Ground state of 4 logarithmic charges on the half-line x > −6 beside 2 fixed charges

4 classical unit charges move on the half-line x > −6, with the pair energy −ln|x − x′|. Each also has the energy U(x) = (1/2)x − 3 ln|x + 6| − ln|x|, from a uniform field, a charge 3 fixed at −6 and a charge 1 fixed at 0. Find the lowest energy E₀, and how many charges lie on each side of 0.

Bounds, including the cost of any other n, are rounded outwards (lower ones down, upper ones up). Gaps come from the printed bounds.

With the order fixed, and the number n of charges left of 0, every term is convex, so the energy lies above its tangent plane and a stationary point is that sector's minimum. Following Stieltjes, let y = Π(x − x_i). The force on x_i from the other mobile charges is y″/(2y′), and must equal U′ = 1/2 − 3/(x + 6) − 1/x. So (x² + 6x)y″ + (−x² + 2x + 12)y′ vanishes at all 4 zeros of y, and is a multiple of y. The leading power fixes the factor as −4x + λ, with λ still free.

Moving −4xy to the left leaves a tridiagonal eigenvalue problem for λ:
1 ↦ 4x
x ↦ 3x² + 2x + 12
x² ↦ 2x³ + 6x² + 36x
x³ ↦ x⁴ + 12x³ + 72x²
x⁴ ↦ 20x⁴ + 120x³
The leading minors of λ minus this matrix, by the three-term recursion, are
λ
λ² − 2λ − 48
λ³ − 8λ² − 144λ + 288
λ⁴ − 20λ³ − 192λ² + 2304λ + 3456
λ⁵ − 40λ⁴ + 88λ³ + 7104λ² − 25344λ − 103680

The last has 5 real roots. Each gives a y with a different n, as isolating its zeros in interval arithmetic shows, so every sector is covered. Σx and E use the unrounded zeros.
λ | Σx | zeros | n | E, at least
−11.969 | 31.969 | 1.614, 4.774, 9.387, 16.194 | 0 | −33.5659
−2.481 | 22.481 | −3.284, 3.162, 7.868, 14.737 | 1 | −35.570438
6.59 | 13.41 | −3.881, −1.876, 6.047, 13.12 | 2 | −35.0341
17.377 | 2.623 | −4.283, −2.713, −1.064, 10.684 | 3 | −31.8811
30.483 | −10.483 | −4.59, −3.31, −1.914, −0.668 | 4 | −25.5737
Each sector attains its E, so −35.570438 ≤ E₀ ≤ −35.570437, with n = 1. Any other n costs at least 0.53 more. For n = 1, y ≈ x⁴ − 22.48x³ + 102.8x² + 249.0x − 1204.

Cluster bounds, for comparison. Averaging over all subsets of m charges, E is 12/(m(m − 1)) times the mean energy of a subset in the weaker field tU, with t = (m − 1)/3. The same equation gives a subset's minimum. The last column is the gap per pair, relative to the unit coupling.
m | t | best positions | minimum | factor | lower bound | gap
2 | 1/3 | −3.121, 10.426 | −6.40579 | 6 | −38.435 | 48%
3 | 2/3 | −3.241, 4.752, 13.22 | −18.34146 | 2 | −36.683 | 19%